Intermediate Hamiltonians for a well behind a barrier

In the continuum in three dimensions, H = −∇² + V(r) (ħ = 1, mass ½), with V(r) = 3(r − 3)e^(−r). Bound the lowest level E with ℓ = 0, by splitting off a solvable Coulomb Hamiltonian H₀ and projecting the rest on N functions. Errors, in brackets, are relative to the binding energy.

Bounds are rounded outwards (lower ones down, upper ones up), and the Sturmians' κ and Z in the safe direction. Errors come from the printed numbers.

Write H = H₀ + W with W > 0. By Cauchy–Schwarz, W ≥ Σ|i⟩(B⁻¹)ᵢⱼ⟨j| for any N functions, where Bᵢⱼ = ⟨i|1/W|j⟩. Bazley takes H₀'s lowest eigenstates, so the levels are bounded below by those of an N×N matrix, but capped at the first level of H₀ that is left out. Ritz's upper bound uses ⟨i|W|j⟩ in place of B⁻¹. Integrals and eigenvalues are enclosed in interval arithmetic, and errors are measured from the middle of a validated node count's interval. The tables give that matrix's lowest eigenvalue, the cap, and the resulting bounds.

For ℓ = 0, −0.846810 < E < −0.846809. The base potential −2.6/r leaves W = 2.6/r + (3r − 9)e^(−r). H₀'s levels begin −1.69, −0.4225 and −169/900, and its first two reduced radial functions are r e^(−13r/10) and (1 − 13r/20)r e^(−13r/20). In the first, ⟨1/W⟩ ≈ 1.89986, whose inverse 0.526355 replaces ⟨W⟩ = 271583/291600 ≈ 0.931355. For N = 2, with normalized functions, B ≈ [[1.899858, 0.1722213], [0.1722213, 1.799749]] and B⁻¹ ≈ [[0.530961, −0.0508086], [−0.0508086, 0.560495]].
N | matrix's lowest | cap | lower | Ritz
1 | −1.1636 | −0.4225 | −1.164 (37%) | −0.758 (10%)
2 | −1.16103 | −169/900 | −1.162 (37%) | −0.761 (10%)
3 | −1.1602 | −0.105625 | −1.161 (37%) | −0.762 (10%)
4 | −1.1598 | −0.0676 | −1.160 (37%) | −0.762 (10%)
6 | −1.1595 | −169/4900 | −1.160 (37%) | −0.762 (10%)

The deeper base −13/r, tuned for N = 6, has the levels −42.25, −169/16 and −169/36. In its lowest state, ⟨1/W⟩ ≈ 0.02042904, whose inverse 48.9499 replaces ⟨W⟩ = 2989103/38416 ≈ 77.8088. For N = 2, with normalized functions, B ≈ [[0.02042904, −0.008249240], [−0.008249240, 0.08407644]] and B⁻¹ ≈ [[50.9693, 5.00090], [5.00090, 12.3846]].
N | matrix's lowest | cap | lower | Ritz
1 | 6.700 | −169/16 | −10.57 (1150%) | 35.6 (4300%)
2 | −0.8040 | −169/36 | −4.70 (455%) | −0.369 (56%)
3 | −0.9639 | −169/64 | −2.65 (213%) | −0.779 (8.0%)
4 | −0.9640 | −1.69 | −1.690 (99.6%) | −0.779 (8.0%)
6 | −0.96403 | −169/196 | −0.965 (14%) | −0.780 (7.9%)
The cap sets the lower bound on E at N = 1, 2, 3 and 4.

Bound Coulomb states are not complete, but the Sturmians Sₙ, which are r e^(−κr) times Laguerre polynomials orthonormal in the weight 1/r, are. With a base −Z/r, they make H₀ + κ² diagonal, with entries 2κ(n + 1) − Z for n = 0, 1, …. Projecting W on Sₙ/r then proves E ≥ −κ² if that diagonal plus B⁻¹ is positive, and no omitted entry is negative. Any Z ≥ 2.4 keeps W positive, and Z is taken about as large as the omitted entries allow. The Ritz column uses its own κ, at which −κ² is its result. For N = 1, κ = 0.964 and Z = 3.8 give the entries −1.872 and 0.056, and B⁻¹ ≈ 1.87296 lifts the first to 0.00096. For N = 2, κ = 0.936 and Z = 5.6 give the entries −3.728, −1.856 and 0.016. Then B ≈ [[0.26594579, 0.026807801], [0.026807801, 0.21351769]], and the sum [[0.0803633, −0.478152], [−0.478152, 2.88749]] has determinant 0.0034.
N | κ | Z | lower | Sturmian Ritz | time
1 | 0.964 | 3.8 | −0.930 (9.8%) | −0.662 (22%) | 50 ms
2 | 0.936 | 5.6 | −0.877 (3.6%) | −0.810 (4.3%) | 0.2 s
3 | 0.9252 | 7.4 | −0.8560 (1.1%) | −0.810 (4.3%) | 0.3 s
4 | 0.9216 | 9.2 | −0.8494 (0.31%) | −0.824 (2.7%) | 0.4 s
6 | 0.9204 | 12 | −0.84714 (0.039%) | −0.8443 (0.30%) | 0.7 s
From below, one Sturmian beats the best result with six bound states.